A moment hierarchy for spins 1/2 on a pentagonal orthobicupola

All 20 sites have spin s = 1/2. H = Σ J Sᵢ·Sⱼ over 40 bonds:
J = 3 on 1–10, 1–11, 1–16, 2–3, 2–11, 2–16, 3–12, 3–17, 4–5, 4–12, 4–17, 5–13, 5–18, 6–7, 6–13, 6–18, 7–14, 7–19, 8–9, 8–14, 8–19, 9–15, 9–20, 10–15, 10–20
J = 1 on 1–2, 3–4, 5–6, 7–8, 9–10, 11–12, 11–15, 12–13, 13–14, 14–15, 16–17, 16–20, 17–18, 18–19, 19–20
It has 1,048,576 states and 20 site symmetries. Enclose its ground-state energy E₀.

Bounds are rounded outwards (lower ones down, upper ones up). Gaps and percentages come from the printed bounds.

Luttinger–Tisza. As a matrix, J + diag(μ) ⪰ 0 for μ = 7.87 on {1…10} and 7.52 on {11…20}. Then H + ½Σ μSᵢ² is a sum of squares, and E₀ ≥ −½Σ μ s(s+1) = −½(10×7.87×0.75 + 10×7.52×0.75) ≥ −57.713. With s² instead, unentangled states have ⟨H⟩ ≥ −19.238.

Or split H into solvable pieces and their symmetry images, and add up the minima. S(A) sums the spins on the sites A:
  1.5 S₁·S(10,11,16) ≥ −1.5×(1/2)×(3/2 + 1) = −1.875 [10 images]
  0.5 S₁₁·S(1,2,12) ≥ −0.5×(1/2)×(3/2 + 1) = −0.625 [20 images]
  0.25 S(1,2,11)² ≥ 0.25×(1/2)×(3/2) = 0.1875 [10 images]
Pairs in several pieces get their full J: 2×0.5 = 1 on 1–2, 11–12; 2×1.5 = 3 on 1–10; 1.5 + 3×0.5 = 3 on 1–11 (and pairs equivalent by symmetry). Subtract the squares' s(s+1) terms, 7.5×0.75 = 5.625. So E₀ ≥ −10×1.875 − 20×0.625 + 10×0.1875 − 5.625 = −35. Luttinger–Tisza's optimum would make 1.5 S₁·S(10,11,16) ≈ −3.3, below its minimum.

Singlets on 1–16, 2–11, 3–17, 4–12, 5–18, 6–13, 7–19, 8–14, 9–20, 10–15 give E₀ ≤ −10×2.25 = −22.5.

Matrix-product states of spin 0 keeping 10, 30, 100 and 239 multiplets (2 s) certify E₀ ≤ −31.528, −31.557, −31.558 and −31.558. From below, minimize ⟨H⟩ over moments that obey ⟨O†O⟩ ≥ 0 for O in a growing span of operators, and two commutator conditions that any ground state meets. Quadratics are Sᵢ·Sⱼ, Sᵢ×Sⱼ and the symmetric traceless tensors SᵢᵃSⱼᵇ. Gaps are relative to the best trial energy, −31.558:
  the identity and the 20 spins, which is Luttinger–Tisza with the best μ (17 moments, <0.1 s): E₀ ≥ −57.681, gap 83%
  + quadratics on the 40 bonds (148 moments, <0.1 s): E₀ ≥ −32.377, gap 2.6%
  + quadratics on 105 pairs within distance 2 (624 moments, 0.7 s): E₀ ≥ −32.093, gap 1.7%
  + quadratics on all 190 pairs (851 moments, 2 s): E₀ ≥ −31.817, gap 0.82%
  + ⟨[H, Sᵢ·Sⱼ×Sₖ]⟩ = 0 (851 moments, 2 s): E₀ ≥ −31.798, gap 0.76%
  + ⟨[O†, [H, O]]⟩ ≥ 0 (851 moments, 9 s): E₀ ≥ −31.689, gap 0.42%
  + Sᵢ(Sⱼ·Sₖ) and Sᵢ·Sⱼ×Sₖ on connected sites (3287 moments, 28 s): E₀ ≥ −31.583, gap 0.079%
So −1.5792 ≤ E₀/20 ≤ −1.5779. Entanglement gains at least −19.238 + 31.558 = 12.32, and the enclosure's width, 0.025, is 0.20% of that.

The quadratics gain 25.864 in reaching −31.817. That bound falls to −32.038 (under 1% of the gain lost) without Sᵢ·Sⱼ, falls to −31.978 (under 1% of the gain lost) without Sᵢ×Sⱼ and falls to −31.840 (under 1% of the gain lost) without the tensors.

Uncertified mean ⟨Sᵢ·Sⱼ⟩ in the last relaxation (trial state in brackets), for 105 of the 190 pairs:
  distance 1: 0.221 (0.221) on 5 pairs like 1–2, −0.280 (−0.278) on 5 pairs like 1–10, −0.446 (−0.447) on 20 pairs like 1–11, −0.173 (−0.171) on 10 pairs like 11–12
  distance 2: −0.111 (−0.110) on 10 pairs like 1–3, 0.099 (0.097) on 20 pairs like 1–12, 0.157 (0.155) on 20 pairs like 1–15
  distance 3: −0.074 (−0.072) on 5 pairs like 1–4
  distance 4: 0.029 (0.027) on 10 pairs like 1–5
The pieces' gap of 11% arises as the trial state's unrounded correlations give 1.5 S₁·S(10,11,16) ≈ −1.76 against −1.875, 0.5 S₁₁·S(1,2,12) ≈ −0.53 against −0.625 and 0.25 S(1,2,11)² ≈ 0.23 against 0.1875.

With ⟨H⟩ at most the trial energy, quadratics and commutators certify that in any ground state ⟨Sᵢ·Sⱼ⟩, averaged over the 5 pairs like 1–2, is in [0.203, 0.229], out of [−0.75, 0.25]. Likewise S(S+1) ≤ 0.4, so the total spin is 0.